Ground state of 30 particles with the Riesz repulsion 1/r⁶ in a 3D harmonic trap

30 identical classical particles move in 3 dimensions, each with the energy U = ρ²/2 at distance ρ from the centre. Each of the 435 pairs adds v = 1/r⁶, with r the straight-line distance. Enclose the lowest energy E₀ over all configurations.

Bounds are rounded outwards (lower ones down, upper ones up). Gaps come from the printed bounds.

The tangent in r² at r = 1.92 gives v ≥ 0.079845 − 0.016245r² (rounded outwards). As Σ_pairs r² ≤ 30 Σρ², each particle is left with U − 0.48735ρ² ≥ 0, and E₀ ≥ 34.7.

The best of 600 numerical descents (point group C3), with its particles grouped by ρ, and with distances and energies from the unrounded positions:
particles | ρ | nearest r | ΣU | Σv within
6 | 0.9 to 0.92 | 1.25 to 1.26 | 2.492 | 2.703
24 | 1.81 to 2.14 | 1.25 to 1.38 | 46.203 | 6.733
Pairs between rows add 6.796. The total, verified and rounded up, gives E₀ ≤ 64.93.

Let K(x, x′) = Σ_m K_m(ρ, ρ′) P_m(cos γ), with Legendre polynomials of the angle γ at the centre. If each K_m is a positive semidefinite form in a few functions of ρ, then Σ_ij K, with i = j included, is a sum of squares. Subtracting it and sharing the one-body terms among the pairs gives E₀ ≥ 435 min [v − 2K(x, x′) + W(x) + W(x′)] with W = [U − K(x, x)]/29. With functions adapted to the trial configuration above, a semidefinite program picks K at sampled positions, and the minimum is then bounded rigorously on small cells, and far out by the growth of U. Its dual, the relaxed optimum, is a pair distribution that no configuration need have. The table gives its (uncertified) particle count and mean ρ in zones cut midway between the rows above. Gaps are relative to 30a|v′(a)| = 35.6, with a = 1.31 the median nearest distance.
functions for m = 0, 1, … | relaxed optimum | lower bound | gap | seconds
3 1 1 1 | 22.85 at 1.08, 7.15 at 2.03 | 39.3 | 72% | 6.3
4 3 2 1 1 1 | 4.06 at 0.97, 25.94 at 1.65 | 52.6 | 35% | 5.4
5 3 3 2 2 1 1 1 | 6.25 at 0.93, 23.75 at 1.85 | 60.42 | 13% | 9.5
6 4 4 3 3 2 2 2 1 1 | 6.25 at 0.94, 23.75 at 1.93 | 63.61 | 3.7% | 11
7 5 5 4 4 3 3 2 2 2 2 1 1 | 5.53 at 0.91, 24.47 at 1.93 | 64.18 | 2.1% | 7.8

A harmonic costs nothing on a thin shell where its own sum vanishes. On the trial's largest row, the unrounded angles give Σ_ij P_m(cos γ) = 0.002, 0.002, 0.004, 1.56, 0.07, 0.88, 0.02, 45.19, 113.18, 21.52, 0.1, 12.78 for m = 1 to 12. Of the best kernel's gap of 0.75 (with shares from unrounded values), 17% is the trial's Σ_ij K, led by m = 4 (6%) and m = 0 (5%). Passing from sampled positions to whole cells loses 17%, and the rest is pairs above the minimum.

The number n of particles with ρ < 1.375 is 6 in the trial and 5.63 in the best kernel's relaxed optimum. Adding up the table's zones by their means would give 5.53, but the cut runs through a zone. Once n is fixed, pairs with two, one or no particles there can have separate minima. For n = 6 a new kernel gives 15 × 0.15148 + 144 × 0.14789 + 276 × 0.14733 ≥ 64.23. One more kernel is made for n = 0 to 5 together and one for n = 7 to 30 together (30 s in all), and each n takes the best bound from any kernel, the earlier ones included:
n | E, at least
0 | 64.38
1 | 64.37
2 | 64.35
3 | 64.32
4 | 64.28
5 to 6 | 64.23
7 | 64.26
8 | 64.32
9 | 64.38
10 | 64.44
11 | 64.50
12 | 64.57
13 | 64.64
14 | 64.71
15 | 64.79
16 | 64.87
17 to 30 | 64.95
Bounds above 64.93 rule out all but n = 0 to 16 for a ground state. In all, 64.23 ≤ E₀ ≤ 64.93, a gap of 2.0% against the tangent's 85%.